The Neumann gap of a polyomino of 22 squares

· · · · · A B ·
· · · · C D · ·
· · · · · E F ·
· · · G H I J K
· L M N · O P ·
Q R S T · U · ·
· · · V · · · ·

With ∂ψ/∂n = 0 on the boundary of these 22 unit squares, the continuum −∇² has λ₁ = 0. Bound λ₂. How good are the upper bounds from its area and moments?

Bounds are rounded outwards (lower ones down, upper ones up). Widths and ratios come from the printed bounds.

Let m be the mean of ψ on a square. Over adjacent pairs, Σ(m − m′)² ≤ ∫|∇ψ|², and the variance within the squares is at most ∫|∇ψ|²/π². Adding the variances between and within them gives 1/λ₂ ≤ 1/a + 1/π², where a is the gap of the squares' graph Laplacian.

Dropping FJ, OP, RS and ST leaves a tree. Join every pair of squares by its path. By Cauchy–Schwarz, 22/a is at most the largest total length of the paths through one link.

link | smaller side | sizes | each side's summed distances to it | total length
HI | GHLMNQRSTV | 10, 12 | 32, 23 | 10×12 + 12×32 + 10×23 = 734
GH | GLMNQRSTV | 9, 13 | 23, 35 | 9×13 + 13×23 + 9×35 = 731
GN | LMNQRSTV | 8, 14 | 15, 48 | 8×14 + 14×15 + 8×48 = 706
EI | ABCDEF | 6, 16 | 9, 50 | 6×16 + 16×9 + 6×50 = 540
MN | LMQRS | 5, 17 | 7, 65 | 5×17 + 17×7 + 5×65 = 529
DE | ABCD | 4, 18 | 4, 67 | 4×18 + 18×4 + 4×67 = 412
LM | LQR | 3, 19 | 3, 83 | 3×19 + 19×3 + 3×83 = 363
IJ | JKP | 3, 19 | 2, 60 | 3×19 + 19×2 + 3×60 = 275
LR | QR | 2, 20 | 1, 102 | 2×20 + 20×1 + 2×102 = 264
AD | AB | 2, 20 | 1, 86 | 2×20 + 20×1 + 2×86 = 232
NT | TV | 2, 20 | 1, 74 | 2×20 + 20×1 + 2×74 = 208
IO | OU | 2, 20 | 1, 62 | 2×20 + 20×1 + 2×62 = 184
QR | Q | 1, 21 | 0, 122 | 21 + 122 = 143
AB | B | 1, 21 | 0, 106 | 21 + 106 = 127
TV | V | 1, 21 | 0, 94 | 21 + 94 = 115
CD | C | 1, 21 | 0, 88 | 21 + 88 = 109
MS | S | 1, 21 | 0, 88 | 21 + 88 = 109
OU | U | 1, 21 | 0, 82 | 21 + 82 = 103
JK | K | 1, 21 | 0, 80 | 21 + 80 = 101
JP | P | 1, 21 | 0, 80 | 21 + 80 = 101
EF | F | 1, 21 | 0, 74 | 21 + 74 = 95

So a ≥ 11/367 and λ₂ ≥ 0.0298. The full Laplacian has the diagonal (2, 1, 1, 3, 3, 2, 2, 2, 4, 4, 1, 2, 3, 3, 3, 2, 1, 3, 3, 3, 1, 1). With 0.0501 taken off it, the pivots are 1.95, 0.437, 0.950, 0.783, 1.67, 1.35, 1.95, 1.44, 2.39, 2.34, 0.523, 1.95, 2.44, 1.75, 2.21, 0.151, 0.950, 1.24, 1.08, −0.030, 99.2, 0.0014. Only T's is negative, so a > 0.0501 and λ₂ ≥ 0.0498. From above, try a bilinear ψ with these corner values:

  ·   ·   ·   ·   · −20 −20 −20   ·
  ·   ·   ·   · −18 −18 −19 −20   ·
  ·   ·   ·   · −18 −16 −14 −13   ·
  ·   ·   ·   8   4  −7 −12 −13 −13
  ·  22  21  14   7  −7 −11 −13 −13
 24  23  21  18  17 −11 −11 −12   ·
 24  23  22  20  20 −11 −11   ·   ·
  ·   ·   ·  21  21   ·   ·   ·   ·

Summed from A to V, ∫|∇ψ|² = (16 + 4 + 16 + 84 + 244 + 10 + 312 + 960 + 124 + 16 + 0 + 16 + 190 + 426 + 64 + 16 + 6 + 16 + 52 + 40 + 0 + 6)/6 = 1309/3, ∫ψ² = (13348 + 14044 + 11032 + 10140 + 5512 + 6088 + 2604 + 498 + 3142 + 5410 + 6084 + 17038 + 12412 + 7260 + 3628 + 4978 + 19884 + 17830 + 14788 + 12676 + 4356 + 15132)/36 = 51971/9 and ∫ψ = 5/4. Without its mean, ψ gives λ₂ ≤ 0.0756. On triangles of diameter h, Crouzeix–Raviart elements with Liu's correction, and conforming linear ones, give these lower and upper bounds:

h | edges | lower | upper | width/upper | time
1 | 151 | 0.0571 | 0.0767 | 26% | 10 ms
1/2 | 566 | 0.0619 | 0.0698 | 11% | 30 ms
1/4 | 2188 | 0.0640 | 0.0672 | 4.8% | 50 ms
1/8 | 8600 | 0.0649 | 0.0662 | 2.0% | 0.4 s (also bounding λ₃ to λ₆)

From the picture's lower left corner, the centroid is (49/11, 71/22), the variances of x and y are 1300/363 and 4105/1452, and their covariance is 415/242. So 4x + 3y, less its mean, gives λ₂ ≤ 0.202, which is 3.1 times the table's 0.0662. The disc of equal area (Szegő–Weinberger) gives 1.8412²π/22 ≤ 0.485, or 7.3 times.